Casimir inequalities for a spin-½ Heisenberg strip with three sites and three squares per cell

Each cell n ∈ ℤ has spins aₙ, bₙ and cₙ of length ½ (ħ = 1), and

H = Σₙ [2 (aₙ·bₙ + aₙ·aₙ₊₁ + bₙ·bₙ₊₁) + bₙ·cₙ + cₙ·aₙ₊₁].

Bound the ground-state energy per cell, e, in exact rationals by adding angular momenta.

Bounds and percentage ranges are rounded outwards (lower ends down, upper ends up), but a fraction's decimal after ≈ is rounded to the nearest. The gap and percentages come from the printed bounds.

Averaged over n, let x = ⟨aₙ·bₙ⟩, y = ⟨aₙ·aₙ₊₁ + bₙ·bₙ₊₁⟩/2 and z = ⟨bₙ·cₙ + cₙ·aₙ₊₁⟩/2, so that e = 2x + 4y + 2z. A block here is two groups of spins, with one coupling inside each and one between them. The pairs in a group of total length A add up to [A(A + 1) − Σs(s + 1)]/2, and groups of lengths A ≥ B have a scalar product in [−B(A + 1), AB]. A block's lowest level, averaged over its images under the lattice's symmetries, is a linear inequality on the means, and a linear program combines these.

Single bonds give x ≥ −3/4, y ≥ −3/4 and z ≥ −3/4, so e ≥ −3/2 − 3 − 3/2 = −6.

Blocks of three spins:
- b₁·(a₁ + c₁) ≥ −½×(1 + 1), so x + z ≥ −1 (the last optimum had −3/2).
- a₂·(a₁ + a₃) ≥ −½×(1 + 1), so y ≥ −1/2 (was −3/4).
Then e = 2(x + z) + 4y ≥ −2 − 2 = −4. An optimal point is x = −1/2, y = −1/2, z = −1/2.

Blocks of four spins:
- a₂·(a₁ + b₂ + a₃) ≥ −½×(3/2 + 1), so x + 2y ≥ −5/4 (was −3/2).
- b₁·(a₁ + c₁ + b₂) ≥ −½×(3/2 + 1), so x + y + z ≥ −5/4 (was −3/2).
- a₂·(a₁ + c₁ + a₃) ≥ −½×(3/2 + 1), so 2y + z ≥ −5/4 (was −3/2).
Then e = (2/3)(x + 2y) + (4/3)(x + y + z) + (2/3)(2y + z) ≥ −5/6 − 5/3 − 5/6 = −10/3 ≈ −3.3333. An optimal point is x = −5/12, y = −5/12, z = −5/12.

Blocks of five spins:
- a₂·(a₁ + c₁ + b₂ + a₃) ≥ −½×(2 + 1), so x + 2y + z ≥ −3/2 (was −5/3).
Then e = 2(x + 2y + z) ≥ −3. An optimal point is x = −1/2, y = −1/4, z = −1/2. Such blocks of six gain nothing in x, y and z alone.

All two-group blocks of up to six among seven consecutive spins (ordered a₁, b₁, c₁, a₂, …), with 12 unknowns, stay at −3.

From above, take products of blocks in which two groups at full length are coupled to their least total spin. The projection theorem gives the moments, and a bond between blocks has their product. Periods of 1, 2 and 3 cells were searched.
- Single spins, repeated every two cells: point a₁, c₁, b₂ up and b₁, a₂, c₂ down. Then x = −1/4, y = −1/4 and z = −1/4, so e ≤ −2.
- Pairs: nothing lower was found.
- Up to five spins, repeated every two cells: couple a₁ + c₁ + b₂ (spin 3/2) with b₁ + a₂ (spin 1) to total spin ½, pointing up, so that, for example, ⟨a₁·b₁⟩ = −5/12, ⟨aᶻ₁⟩ = 5/18 and ⟨bᶻ₁⟩ = −1/6; point c₂ down. Then x = −5/12, y = (−2×5/12 − 2×5/108)/4 = −25/108 and z = (−2×5/12 − 2×5/36)/4 = −5/18, so e ≤ −125/54 ≈ −2.3148.

Numerically, locally translation-invariant density matrices on 11 spins certify e ≥ −2.872 (1 s for the best cluster tried), and a matrix-product state of bond dimension 32 certifies e ≤ −2.785 (1 s). The gap between the rational bounds −3 and −125/54 is 0.685, about 25% of |e| ≈ 2.785. By the numerical bounds, the rational lower bound's own error is 18 to 32% of that gap.

The matrix-product state has x = −0.376, y = −0.331 and z = −0.354 (uncertified).

With coupling J on the z bonds, e = 2x + 4y + 2Jz. Other blocks then matter too:
- c₁·(b₁ + a₂) ≥ −½×(1 + 1), so z ≥ −1/2.

J | optimal x, y, z | e ≥
0 to 1 | −3/4, −1/4, −1/4 | −5/2 − (1/2)J
1 to 8 | −1/4, −3/8, −1/2 | −2 − J